Freezing one spin at a time: a lower bound for a nine-site piece of the triangular lattice in the Hubbard model

The sites, with one orbital each, lie on a triangular grid:

       1
 2   3   4   5
   6       7   8   9

The 12 nearest-neighbour bonds are 2–3–4–5, 7–8–9, 1–3, 1–4, 2–6, 3–6, 4–7, 5–7 and 5–8. The Hamiltonian is H = −Σ tᵢⱼhᵢⱼ + U Σ nᵢ↑nᵢ↓, where hᵢⱼ = Σσ (c†ᵢσ cⱼσ + h.c.) hops along a bond. The hopping tᵢⱼ is −2 on 5–7, and −1 on the other bonds, with U = 3.

We bound E₀, the lowest energy of this finite lattice model with eight electrons, from below using only 9×9 matrices.

Bounds are rounded outwards (lower ones down, upper ones up, after a tiny safety margin that can shift even round values), unless marked “about”. Gaps and percentages come from the printed numbers.

The one-electron levels are −2, −1.814, −1.449, −1 (twice), 0.471, 1, 2.343 and 3.449, so eight free electrons leave an open shell, with two in the two orbitals at −1. Minimizing the one-body part and the interaction separately gives about −12.53. From above, the best determinant found, which breaks spin symmetry with |n↑ − n↓| up to 0.67, gives −7.807 and a Lanczos vector of spin 0 over 15,876 determinants gives E₀ ≤ −8.534, a correlation energy of 0.727.

Every multiplet has a state with four electrons of each spin. Write H = H↑ + H↓, where H↑ has the up spins' one-body terms and half of the interaction. The down electrons don't move in H↑ (a Falicov–Kimball model), so its minimum is found by freezing them on four sites, raising those by 1.5, and filling the lowest four levels. H↓ has the same minimum. There are 126 patterns, in 66 symmetry classes, and all were bounded in interval arithmetic in <0.01 s. These are the lowest eight and the highest two. A bond is cut if just one of its ends holds a frozen electron.

frozen on | equivalent patterns | bonds cut | moving electrons there | energy ≥
{1, 2, 6, 9} | 1 | 5 | 0.54 | −5.1048
{2, 4, 6, 9} | 1 | 7 | 0.63 | −4.9610
{2, 5, 6, 9} | 2 | 6 | 0.67 | −4.9540
{2, 3, 6, 9} | 1 | 3 | 0.66 | −4.9186
{1, 4, 8, 9} | 1 | 6 | 0.76 | −4.9169
{1, 2, 6, 8} | 1 | 7 | 0.64 | −4.8736
{1, 2, 8, 9} | 2 | 6 | 0.66 | −4.8731
{1, 2, 4, 9} | 2 | 7 | 0.63 | −4.8722
{3, 5, 7, 8} | 1 | 7 | 0.77 | −3.6880
{3, 4, 5, 7} | 1 | 6 | 1.39 | −3.6317

With {1, 2, 6, 9} frozen, the filled levels are −2, −1.707, −1.011 and −0.387, and the next is 0.500. Before rounding, the filled levels add up to the table's first energy, so E₀ ≥ 2×(−5.1048) = −10.2096. That closes 58% of the distance from −12.53 to the upper bound and leaves 230% of the correlation energy.

Nothing yet makes the frozen and the moving electrons share one density, as the two spins do at Sᶻ = 0 in any multiplet. Adding Σ wᵢ(nᵢ↑ − nᵢ↓) to H↑ and subtracting it from H↓ leaves H unchanged, and keeps the halves mirror images. A moving electron now pays wᵢ and a frozen one −wᵢ. The table gives mean densities per spin and site for the pattern above, each rounded on its own, and tuned values of w, with w₁ = 0.

equivalent sites | frozen | moving | trial state | w
1 | 1 | 0.29 | 0.38 | 0
2, 6 | 1 | 0.06 | 0.37 | 0.04
3 | 0 | 0.75 | 0.48 | 0.32
4 | 0 | 0.74 | 0.40 | 0.22
5, 7 | 0 | 0.61 | 0.55 | 0.38
8 | 0 | 0.75 | 0.46 | 0.1
9 | 1 | 0.14 | 0.43 | −0.09

lowest patterns now | bonds cut | filled levels' sum ≥ | Σw over the pattern | energy ≥
{1, 4, 5, 8} | 6 | −3.8619 | 0.7 | −4.5619
{2, 3, 5, 6} | 5 | −3.7807 | 0.78 | −4.5607
{2, 5, 6, 8} | 6 | −3.9984 | 0.56 | −4.5584
{2, 3, 4, 5} | 7 | −3.5981 | 0.96 | −4.5581
{1, 4, 5, 9} | 6 | −4.0465 | 0.51 | −4.5565
{3, 5, 7, 8} | 7 | −3.3742 | 1.18 | −4.5542

So E₀ ≥ 2×(−4.5619) = −9.1238, and the gap shrinks by 65%, to 81% of the correlation energy. For other U and electron numbers N the same steps give:

U | N | a lowest pattern at w = 0 | bonds cut | E₀ ≥ | with tuned w | E₀ ≤ (determinant)
−4 | 8 | {3, 4, 5, 8} | 8 | −23.671 | −23.283 | −22.146
0.5 | 8 | {1, 2, 6, 9} | 5 | −12.027 | −11.803 | −11.671
2 | 8 | {1, 2, 6, 9} | 5 | −10.818 | −10.010 | −9.228
4 | 8 | {1, 2, 6, 9} | 5 | −9.724 | −8.445 | −6.687
8 | 8 | {1, 2, 6, 9} | 5 | −8.543 | −7.159 | −4.526
16 | 8 | {1, 2, 6, 9} | 5 | −7.648 | −6.386 | −3.903
3 | 2 | {1} | 2 | −4.001 | −3.821 | −3.813
3 | 4 | {1, 2} | 4 | −7.583 | −6.823 | −6.297
3 | 6 | {2, 6, 9} | 3 | −9.990 | −8.837 | −7.645
3 | 10 | {1, 2, 5, 7, 9} | 9 | −7.756 | −7.428 | −6.206
3 | 12 | {1, 2, 3, 4, 5, 7} | 4 | −2.961 | −2.548 | −1.726
3 | 14 | {2, 3, 4, 5, 6, 7, 8} | 3 | 3.724 | 4.617 | 5.003